Exactly solvable pieces for the mixed-spin (1/2, 1) Heisenberg model on the dice lattice

Spins 1/2 (A sites) and 1 (B sites) sit on the infinite dice lattice (the dual of the tiling 3.6.3.6). Its 2D cell has three sites (A, B1, B2), and B1(1,0) is B1 shifted by (1,0) cells. Each cell's six bonds are equivalent, with J = 1: A–B1, A–B1(1,0), A–B1(0,1), A–B2, A–B2(−1,0), A–B2(0,−1).
H = Σ J Sᵢ·Sⱼ counts each bond once, with ħ = 1. Bound the ground-state energy per site, e.

Decimal bounds are rounded outwards (lower ones down, upper ones up). Gaps and percentages come from the printed numbers.

Let c be the mean of ⟨S·S⟩ over the bonds. There are 2 bonds per site, so e = 2c. An operator inequality on a small piece, averaged over its symmetry copies, constrains c in any state. Minimizing e under such constraints gives a lower bound. A piece's sites are numbered as listed, and a sum of spins shares its letter with its quantum number.

Single bonds allow −1 ≤ c ≤ 1/2 for spins 1/2 and 1, so e ≥ −2, with the optimum c = −1.

Stars.
(a) On the six-arm star {A, B1, B2, B1(1,0), B1(0,1), B2(−1,0), B2(0,−1)}, K = S₂+…+S₇ and T = S₁+K give S₁·K = (1/2)T(T+1) − (1/2)K(K+1) − 3/8, with minimum −7/2 at (K, T) = (6, 11/2) (next −3 at (5, 9/2), then −5/2 at (4, 7/2)). Its six bonds give 6c ≥ −7/2, which the last optimum's −6 violates.
By (a), e = (1/3)(6c) ≥ −7/6, now at c = −7/12.

Complete multipartite pieces.
(b) On the square {A, A(1,0), B2, B1(1,0)} (opposite corners first), K = S₁+S₂, L = S₃+S₄ and T = K+L give K·L = (1/2)T(T+1) − (1/2)L(L+1) − (1/2)K(K+1), with minimum −3 at (K, L, T) = (1, 2, 1) (next −2 at (1, 1, 0)). Its four bonds give 4c ≥ −3, which the last optimum's −7/3 satisfies.
They gain nothing, as c = −7/12 still satisfies the one inequality kept for these pieces.

Trial states give upper bounds.
Put B1 and B2 down and A up in every cell. Then 6 of 6 bonds are antiparallel, so c = −1/2 and e ≤ −1.
On each antiparallel bond, with i up and j down, now apply exp(−2iθ SˣᵢSʸⱼ), and write s = sin θ, u = cos θ. These gates commute, and a partner of spin S shortens a site's mean spin by u^(2S). Summing 2S over a site's partners gives m = 12 (A) and 3 (B1, B2). With g = uᵐ⁻¹, a gated bond's ⟨S·S⟩ is multiplied by gᵢgⱼ + s(gᵢ + gⱼ):
  c = −(1/2)u¹³ − (1/2)su² − (1/2)su¹¹
At s = 0.14, c ≈ −0.5710 and e ≤ −1.1420.

Each row keeps the pieces above it, except in the last column. Gaps run from the exact fractions above to the −1.1420 of the gated state, relative to its magnitude.
pieces added | inequalities kept for these pieces (the strongest for each left side) | e ≥ | gap | e ≥ from these and single bonds
single bonds | 2 | −2.0000 | 75% | −2.0000
stars | 1 | −1.1667 | 2.2% | −1.1667
complete multipartite pieces | 1 | −1.1667 | 2.2% | −1.5000
The last column also rests on:
  for complete multipartite pieces, e = (1/2)(4c) ≥ −3/2

So −1.1667 ≤ e ≤ −1.1420.